Random isotopes in a harmonic chain: the zero-point energy

Atoms of mass 1 on the infinite chain have one displacement x each. A site has 2 neighbours. A bond costs ½K(x_i − x_j)², with K = 1. Independently, with probability 1/2, each atom has its mass multiplied by 4.
Bound the quantum ground-state energy per atom, e, with ħ = 1.

Bounds and ranges, including those in percent, are rounded outwards (lower ends down, upper ends up). Gaps and other percentages come from the printed bounds.

Let ξ = 1 or 1/4 be the factor on an atom's inverse mass, so that ξ_k = ⟨ξᵏ⟩ = 5/8, 17/32, 65/128, 257/512, 1025/2048. With D the force-constant matrix in mass-weighted coordinates, e = ½ tr √D per atom. This is 0.63658 to 0.63664 if every ξ = 1, and 0.31829 to 0.31832 if every ξ = 1/4. It is jointly concave in the ξ's and, as a trace norm, jointly convex in their square roots. By Jensen's inequality, the uniform crystal with ξ = 5/8 gives e ≤ 0.5034, and that with ξ = 9/16 = ⟨√ξ⟩² gives e ≥ 0.4774. The latter is also the energy of two pure domains, up to rounding.

At most μ₀ = 1 mode per atom can have ω > 0. The moments μ_k = tr Dᵏ per atom are sums over closed walks on the atoms. Staying has the weight 2/m, and stepping along a bond −K/m. Using one atom j times brings a factor ξ_j:
μ₁ = 2ξ₁ = 5/4
μ₂ = 4ξ₂ + 2ξ₁² = 93/32
μ₃ = 8ξ₃ + 12ξ₁ξ₂ = 515/64
μ₄ = 16ξ₄ + 32ξ₁ξ₃ + 18ξ₂² + 4ξ₁²ξ₂ = 6169/256
μ₅ = 32ξ₅ + 80ξ₁ξ₄ + 100ξ₂ξ₃ + 20ξ₁²ξ₃ + 20ξ₁ξ₂² = 9675/128

Now 2e sums ω over the modes, and μ_k sums ω²ᵏ. By Hölder's inequality, e ≤ ½√(μ₀μ₁) ≤ 0.5591 and e ≥ ½√(μ₁³/μ₂) ≥ 0.4098. Polynomials that are nonnegative for ω ≥ 0 and have no odd power beyond ω, summed over the modes, do better:
(ω − 1)²(ω − 1.5)²(ω² + 5ω + 7.75) = ω⁶ − 8ω⁴ + 36.4375ω² − 46.875ω + 17.4375 ≥ 0, so 93.75e ≤ 17.4375μ₀ + 36.4375μ₁ − 8μ₂ + μ₃, or e ≤ 0.5097.
ω(ω − 1.5)⁴(ω³ + 6ω² + 13.05ω + 10.8) = ω⁸ − 9.45ω⁶ + 35.4375ω⁴ − 79.734375ω² + 54.675ω ≥ 0, so 109.35e ≥ 79.734375μ₁ − 35.4375μ₂ + 9.45μ₃ − μ₄, or e ≥ 0.4446.

Such polynomials with n double roots need the moments up to μ_2n, and the best roots are Gauss nodes. The moments are exact, from an expansion in the fluctuations of ξ with the listed number of terms.
n | μ_2n/μ_(2n−1) | terms | e ≥ | e ≤ | gap/upper bound | seconds from n − 1 to n
2 | 2.99 | 24 | 0.452 | 0.502 | 10% | 0.001
3 | 3.24 | 64 | 0.4670 | 0.4912 | 4.9% | 0.001
4 | 3.38 | 156 | 0.4718 | 0.4868 | 3.1% | 0.001
5 | 3.47 | 356 | 0.4751 | 0.4850 | 2.0% | 0.002
6 | 3.53 | 784 | 0.4767 | 0.4838 | 1.5% | 0.003
8 | 3.61 | 3536 | 0.4785 | 0.4827 | 0.87% | 0.008
10 | 3.67 | 15104 | 0.47942 | 0.48217 | 0.57% | 0.03
12 | 3.70 | 62656 | 0.47996 | 0.48187 | 0.40% | 0.2
14 | 3.73 | 255744 | 0.48026 | 0.48170 | 0.30% | 0.8
16 | 3.76 | 1034496 | 0.48047 | 0.48158 | 0.23% | 4
In all, 0.48047 ≤ e ≤ 0.48158.

The random mixture lies 0.6% to 0.9% above two pure domains, so zero-point motion strictly favours demixing. At other probabilities, with n = 15:
probability | μ₁ | μ₂ | e ≥ | e ≤ | excess over domains
0.1 | 1.85 | 5.33625 | 0.60563 | 0.60659 | 0.1% to 0.4%
0.25 | 1.625 | 4.3828125 | 0.55928 | 0.56037 | 0.3% to 0.7%
0.75 | 0.875 | 1.5703125 | 0.39969 | 0.40103 | 0.4% to 0.8%
0.9 | 0.65 | 0.83625 | 0.35054 | 0.35185 | 0.1% to 0.5%